Making a bootstrap see the offset charge of a loop of three Josephson junctions

Superconducting islands 1 and 2 and the ground, 0, are joined by the junctions 1–0, 1–2 (flux phase π) and 2–0. A junction of the default area, 1, has capacitance C and Josephson energy 1, in units of e²/2C. H = 4(n − g)ᵀc⁻¹(n − g) + V, where c is the capacitance matrix in units of C, nⱼ = −i ∂/∂φⱼ counts Cooper pairs, with no cut-off, the offset charges are g = (0.2, 0), and
  V = −cos φ₁ − cos φ₂ + cos(φ₁ − φ₂).
Bound the ground energy E₀.

Bounds, including those on the charging energy, ε and the shift, are rounded outwards (lower ones down, upper ones up). Gaps and percentages come from the printed numbers.

Here c = [2, −1; −1, 2], so the charging energy at g = 0 is (8n₁² + 8n₁n₂ + 8n₂²)/3. With the offsets it is (200n₁² + 200n₁n₂ + 200n₂² − 80n₁ − 40n₂ + 8)/75. With uⱼ = exp(iφⱼ), n − g has the same commutators as n, so squares alone can't prove more than the ground energy at g = 0. But charges are integers, which makes each of these products P nonnegative:
  n₁(n₁ − 1), n₂(n₂ − 1), (n₁ + n₂)(n₁ + n₂ − 1), (n₁ − n₂)(n₁ − n₂ − 1)

Subtracting
  0.3n₁(n₁ − 1) + 0.3(n₁ + n₂)(n₁ + n₂ − 1)
leaves the charging energy (310n₁² + 310n₁n₂ + 355n₂² − 70n₁ − 35n₂ + 16)/150, which is at least 0.0803 for all real n. Its offset can only raise the energy, so E₀ ≥ 0.0803 + min ε, where ε is the local energy of any exp F under (62n₁² + 62n₁n₂ + 71n₂²)/30 + V. Take
  F = 0.3 cos φ₁ + 0.28 cos φ₂ − 0.28 cos(φ₁ − φ₂)
  ∂₁F = −0.3 sin φ₁ + 0.28 sin(φ₁ − φ₂)
  ∂₂F = −0.28 sin φ₂ − 0.28 sin(φ₁ − φ₂)
  ε = (−20891 − 20660 cos φ₁ − 18790 cos φ₂ + 6975 cos 2φ₁ + 6510 cos(φ₁ + φ₂) + 18790 cos(φ₁ − φ₂) + 6958 cos 2φ₂ − 6510 cos(2φ₁ − φ₂) − 7840 cos(φ₁ − 2φ₂) + 6958 cos(2φ₁ − 2φ₂))/75000
A sum of squares proves ε ≥ −0.55, so E₀ ≥ −0.4697. On the charge states (0, −1), (0, 0), (0, 1), (1, −1), (1, 0),
  H = [248/75, −0.5, 0, −0.5, 0; −0.5, 8/75, −0.5, 0.5, −0.5; 0, −0.5, 2.24, 0, 0.5; −0.5, 0.5, 0, 2.24, −0.5; 0, −0.5, 0.5, −0.5, 128/75],
and the vector (0.12, 1, 0.17, −0.14, 0.18) gives E₀ ≤ −0.200.

Level L imposes ⟨O†O⟩ ≥ 0 on products of up to L of V's exponentials, or up to L − 1 and one charge, and ⟨O†PO⟩ ≥ 0 on products of up to L − 1. The duals are checked exactly. The gap is the distance to the best upper bound, relative to the shift E₀(g) − E₀(0) ≈ 0.0898.

L | free moments | lower bound without P | with P | gap | seconds
1 | 20 | −0.562 | −0.527 | 2.6 | 0.03
2 | 98 | −0.38629 | −0.29903 | 0.065 | 0.4
3 | 248 | −0.38315 | −0.29335 | 0.0020 | 7

A trial state with all |nⱼ| ≤ 15 gives E₀ ≤ −0.29317. At g = 0, the last bound without P and a similar trial state put E₀(0) in [−0.38315, −0.38299], so the shift lies in [0.08964, 0.08998]. At level 2 the heaviest term with P is about 0.47 O†PO, with P = n₁(n₁ − 1) and O ≈ 1 − 0.1u₁ + 0.1u₂ + 0.1u₂⁻¹ − 0.1u₁⁻¹ + 0.1u₁u₂⁻¹ + 0.1u₁⁻¹u₂, rounded to tenths and without any smaller terms.

kept at level 2 (selected cases) | lower bound | part of the full gain
no P | −0.38629 | 0%
only ⟨P⟩ ≥ 0 | −0.34773 | 44.2%
only single islands' P | −0.30243 | 96.1%
only P = n₁(n₁ − 1) | −0.32076 | 75.1%
only P = n₂(n₂ − 1) | −0.38629 | 0%
only P = (n₁ + n₂)(n₁ + n₂ − 1) | −0.32076 | 75.1%
everything | −0.29903 | 100%

The last optimum without P has ⟨n⟩ = g, and its least ⟨P⟩ is ⟨n₁(n₁ − 1)⟩ = −0.098, which no integer charge allows.

As the first offset varies:

g₁ | E₀, from level 2 and a trial state
0 | [−0.3863, −0.3829]
0.1 | [−0.3652, −0.3603]
0.3 | [−0.1921, −0.1856]
0.4 | [−0.0587, −0.0529]